Thermal correlation of the spin-½ XXZ model on the alternating chain at T = 3

The infinite alternating chain has sites A and B in each cell (x). With a bare letter meaning cell 0, the bonds of type 1 are the translates of A–B; those of type 2 are the translates of A–B(−1). Each site has Pauli matrices X, Y, Z, and H is the sum of XᵢXⱼ + YᵢYⱼ + (1/2) ZᵢZⱼ over bonds of type 1 and (1/2) XᵢXⱼ + (1/2) YᵢYⱼ + (1/4) ZᵢZⱼ over bonds of type 2. Bound ⟨X₁X₂⟩, where spin 1 is on A and spin 2 is on B, in any equilibrium state at temperature T = 3 that has all of H's symmetries.

Bounds are rounded outwards (lower ones down, upper ones up), unless marked "about". Gaps come from the printed numbers.

In equilibrium no local operator a can lower the free energy, which gives the energy–entropy balance ⟨a†[H,a]⟩/T ≥ ⟨a†a⟩ ln(⟨a†a⟩/⟨aa†⟩). The right side is convex, and so at least its tangent (1 + t)⟨a†a⟩ − c⟨aa†⟩ whenever c ≥ eᵗ.

Number the nearby sites 3 = B(−1), 4 = A(1). Then [H, X₁] = −2iZ₁Y₂ + iY₁Z₂ − iZ₁Y₃ + (1/2)iY₁Z₃ and [H, Z₁] = −2iY₁X₂ + 2iX₁Y₂ − iY₁X₃ + iX₁Y₃, and so on. Symmetry, with complex conjugation, reduces the averages needed below to m₁ = ⟨X₁X₂⟩, m₂ = ⟨Z₁Z₂⟩, m₃ = ⟨X₁X₃⟩, m₄ = ⟨Z₁Z₃⟩, m₅ = ⟨X₂X₃⟩ and m₆ = ⟨Z₂Z₃⟩. Each inequality is scaled to whole numbers.

For a lower bound:
a = X₂ − X₁ − iY₁Z₂ + iZ₁Y₂ has ⟨a†a⟩ = 4 − 8m₁ − 4m₂, ⟨aa†⟩ = 4 + 4m₂ and ⟨a†[H,a]⟩ = 12 − 24m₁ − 12m₂ − 8m₃ − 2m₄ + 8m₅ + 2m₆, and with t = 3/2, c = 9/2 gives 18 + 18m₁ + 36m₂ − 4m₃ − m₄ + 4m₅ + m₆ ≥ 0.
a = Z₂ − iX₁Y₂ + iY₁X₂ − Z₁ has ⟨a†a⟩ = 4 − 8m₁ − 4m₂, ⟨aa†⟩ = 4 + 8m₁ − 4m₂ and ⟨a†[H,a]⟩ = 16 − 32m₁ − 16m₂ − 8m₃ − 2m₄ + 8m₅ + 2m₆, and with t = 2, c = 15/2 gives 35 + 110m₁ − 35m₂ − 4m₃ − m₄ + 4m₅ + m₆ ≥ 0.
The positive operator (1 + Z₂Z₃)(1 + Z₁Z₃) gives 1 + m₂ + m₄ + m₆ ≥ 0.
The positive operator (1 − X₂X₃)(1 − Y₂Y₃) gives 1 − 2m₅ − m₆ ≥ 0.
Added with weights 6, 7, 13, 26, these make 392 + 878m₁ − 16m₂ − 52m₃ ≥ 0. As no m exceeds 1 in size, m₁ ≥ −230/439, about −0.524.

For an upper bound:
a = X₂ − X₁ + iY₁Z₂ − iZ₁Y₂ has ⟨a†a⟩ = 4 + 4m₂, ⟨aa†⟩ = 4 − 8m₁ − 4m₂ and ⟨a†[H,a]⟩ = −12 − 12m₂ − 8m₃ − 2m₄ − 2m₆, and with t = −1/8, c = 23/26 gives −309 − 552m₁ − 861m₂ − 208m₃ − 52m₄ − 52m₆ ≥ 0.
a = Z₂ + iX₁Y₂ − iY₁X₂ − Z₁ has ⟨a†a⟩ = 4 + 8m₁ − 4m₂, ⟨aa†⟩ = 4 − 8m₁ − 4m₂ and ⟨a†[H,a]⟩ = −16 − 32m₁ + 16m₂ − 8m₃ − 2m₄ − 8m₅ + 2m₆, and with t = −1/4, c = 11/14 gives −109 − 482m₁ + 109m₂ − 56m₃ − 14m₄ − 56m₅ + 14m₆ ≥ 0.
The positive operator (1 + X₂X₃)(1 + X₁X₃) gives 1 + m₁ + m₃ + m₅ ≥ 0.
Added with weights 1, 8, 420, these make −761 − 3988m₁ + 11m₂ − 236m₃ − 164m₄ − 28m₅ + 60m₆ ≥ 0. As no m exceeds 1 in size, m₁ ≤ −131/1994, about −0.066.

Imposing this for every a on k connected sites, at 12 equally spaced t up to ±1.1, with stationarity and positive density matrices on k + 1 sites, is a semidefinite program. Gaps are relative to the size of a 14-site cluster's uncertified −0.36.
k | shapes of k sites | unknown averages | m₁ ≥ | m₁ ≤ | gap | time
1 | 1 | 4 | −1.000 | 0.504 | 418% | 0.4 s
2 | 2 | 6 | −0.487 | −0.247 | 67% | 0.2 s
3 | 1 | 28 | −0.416 | −0.288 | 36% | 0.6 s
4 | 2 | 63 | −0.392 | −0.324 | 19% | 27 s

At k = 3, the range is [−0.993, 0.993] without the balance inequalities, [−0.993, −0.285] with only the negative t, [−0.416, −0.210] with only the positive t, and [−0.441, −0.287] with four t up to ±0.9. Leaving out stationarity gives [−0.419, −0.288]. At other temperatures, with the t spaced to suit, it is [−0.089, −0.083] at T = 12, [−0.192, −0.162] at T = 6, [−0.757, −0.399] at T = 3/2 and [−0.958, −0.444] at T = 3/4.